Rydberg blockade on a 7×6 array, at detuning Δ = 0

42 atoms sit on a square grid of spacing 1:
  1  2  3  4  5  6
  7  8  9 10 11 12
 13 14 15 16 17 18
 19 20 21 22 23 24
 25 26 27 28 29 30
 31 32 33 34 35 36
 37 38 39 40 41 42
A radius of 2.1 blockades 189 pairs. No such pair may be doubly excited. In units of half the Rabi frequency, H = −Σ σˣᵢ − Δk on the allowed configurations, where k counts excited atoms and Δ = 0. Bound the lowest energy E₀.

Bounds, including those on Hψ/ψ, ⟨k⟩ and the cliques' levels, are rounded outwards (lower ones down, upper ones up). Widths come from the printed bounds.

Keeping the blockade only inside the cliques {1,7,8,13}, {2,3,4,9}, {5,6,11,12}, {10,15,16,17,22}, {14,19,20,21,26}, {18,23,24,30}, {25,31,32,37}, {27,28,29,34}, {33,38,39,40}, {35,36,41,42} enlarges the space, which can only lower the energy. Each clique is then a superatom whose drive grows as √size, with lowest level −√5 > −2.237 and −√4 = −2, so E₀ ≥ −2×2.237 − 8×2 = −20.474.

Off-diagonal elements are ≤ 0, so E₀ ≥ min Hψ/ψ for any ψ > 0 (Barta). The N(k) configurations with k excitations leave at most F(k) atoms free to be excited. Take ψ = 0.46ᵏ. Then Hψ/ψ (last column) is lowest for an excited set that leaves the most free:
k | N | such a set | F | −k/0.46 − 0.46F ≥
0 | 1 | {} | 42 | −19.32
1 | 42 | {1} | 36 | −18.74
2 | 672 | {1,6} | 30 | −18.15
3 | 5258 | {1,4,12} | 25 | −18.03
4 | 21,514 | {1,5,9,18} | 20 | −17.9
5 | 45,844 | {1,4,12,15,19} | 15 | −17.77
6 | 48,102 | {1,4,12,15,19,37} | 11 | −18.11
7 | 22,066 | {1,4,12,14,22,30,41} | 6 | −17.98
8 | 3574 | {1,4,12,15,19,23,33,37} | 3 | −18.78
9 | 116 | {1,4,12,14,22,25,30,33,41} | 0 | −19.57
So this ψ gives E₀ ≥ −19.57. From above, ψ = 0.4ᵏ weights the rows by N×0.16ᵏ, mostly k = 0 (1.5%), k = 1 (10.1%), k = 2 (26.0%), k = 3 (32.5%), k = 4 (21.3%), k = 5 (7.3%) and k = 6 (1.2%). The unrounded weights give ⟨k⟩ ≥ 2.890, so E₀ ≤ −(2/0.4)⟨k⟩ ≤ −14.45.

Now let ψ be any function of k. Barta gives E₀ ≥ −17.99 if every ratio r(k) = ψ(k+1)/ψ(k) has F(k)r(k) ≤ 17.99 − k/r(k−1). Rounding each down:
  r(0) = 17.99/42 → 0.4283
  r(1) = (17.99 − 1/0.4283)/36 → 0.4348
  r(2) = (17.99 − 2/0.4348)/30 → 0.4463
  r(3) = (17.99 − 3/0.4463)/25 → 0.4507
  r(4) = (17.99 − 4/0.4507)/20 → 0.4557
  r(5) = (17.99 − 5/0.4557)/15 → 0.4678
  r(6) = (17.99 − 6/0.4678)/11 → 0.4694
  r(7) = (17.99 − 7/0.4694)/6 → 0.5128
  r(8) = (17.99 − 8/0.5128)/3 → 0.7964
and finally 17.99 − 9/0.7964 ≈ 6.7 ≥ 0. This is a tridiagonal eigenproblem with squared off-diagonals (k+1)F(k) = 42, 72, 90, 100, 100, 90, 77, 48, 27. Rayleigh's upper bound replaces F(k) by its mean (k+1)N(k+1)/N(k), giving 42, 2²×672/42 ≈ 64.0, 3²×5258/672 ≈ 70.4, 4²×21514/5258 ≈ 65.5, 5²×45844/21514 ≈ 53.3, 6²×48102/45844 ≈ 37.8, 7²×22066/48102 ≈ 22.5, 8²×3574/22066 ≈ 10.4, 9²×116/3574 ≈ 2.63.

Or each excited atom brings its own factor:
atoms | neighbours | factor | true occupation ≈
1, 6, 37, 42 | 1: {2,3,7,8,13} | 0.57 | 0.15
2, 5, 38, 41 | 2: {1,3,4,7,8,9,14} | 0.47 | 0.09
7, 12, 31, 36 | 7: {1,2,8,9,13,14,19} | 0.53 | 0.08
3, 4, 39, 40 | 3: {1,2,4,5,8,9,10,15} | 0.51 | 0.07
13, 18, 25, 30 | 13: {1,7,8,14,15,19,20,25} | 0.47 | 0.07
19, 24 | 19: {7,13,14,20,21,25,26,31} | 0.58 | 0.09
8, 11, 32, 35 | 8: {1,2,3,7,9,10,13,14,15,20} | 0.33 | 0.04
9, 10, 33, 34 | 9: {2,3,4,7,8,10,11,14,15,16,21} | 0.43 | 0.05
14, 17, 26, 29 | 14: {2,7,8,9,13,15,16,19,20,21,26} | 0.38 | 0.05
20, 23 | 20: {8,13,14,15,19,21,22,25,26,27,32} | 0.42 | 0.06
15, 16, 27, 28 | 15: {3,8,9,10,13,14,16,17,20,21,22,27} | 0.39 | 0.05
21, 22 | 21: {9,14,15,16,19,20,22,23,26,27,28,33} | 0.45 | 0.05
Of the 147,189 configurations, none is worse than the first of these three:
  none excited, all free: −4×0.57 − 8×0.47 − 4×0.51 − 4×0.53 − 4×0.33 − 4×0.43 − 4×0.38 − 4×0.39 − 2×0.58 − 2×0.42 − 2×0.45 ≥ −19.220
  {1,6,9,17,20,30,33,37,41} excited, none free: −3/0.57 − 2/0.43 − 1/0.38 − 1/0.42 − 2/0.47 ≥ −19.183
  {3,6,7,17,21,25,30,34,38} excited, none free: −1/0.51 − 1/0.57 − 1/0.53 − 1/0.38 − 1/0.45 − 3/0.47 − 1/0.43 ≥ −19.165
So E₀ ≥ −19.220, against −19.57 with one factor.

Barta's and Rayleigh's bounds, each optimized separately, with parameters counted after symmetry and widths relative to the 14.725 that driving provably gains:
  ψ(k), from the two tridiagonal eigenvalues (9 parameters, 0.1 s): [−17.9824, −14.4867], 24%
  a factor per excited atom (12 parameters, 0.7 s): [−19.1854, −14.6297], 31%
  × a function of k (20 parameters, 3 s): [−17.2036, −14.6509], 17%
  × a factor per free atom (32 parameters, 3 s): [−15.2271, −14.7196], 3.4%
  × pair factors at distance 2 in the blockade graph (109 parameters, 40 s): [−14.9375, −14.7213], 1.5%
  eigenvector (all 147,189 configurations, 0.6 s): [−14.7251, −14.7250]

Eigenvectors also give E₀ ≥ −14.0006 at Δ = −0.25 and −15.506 at 0.25. By concavity in Δ, the ground state's ⟨k⟩ lies between 4(14.725 − 14.0006) = 2.8976 and 4(15.506 − 14.725) = 3.124.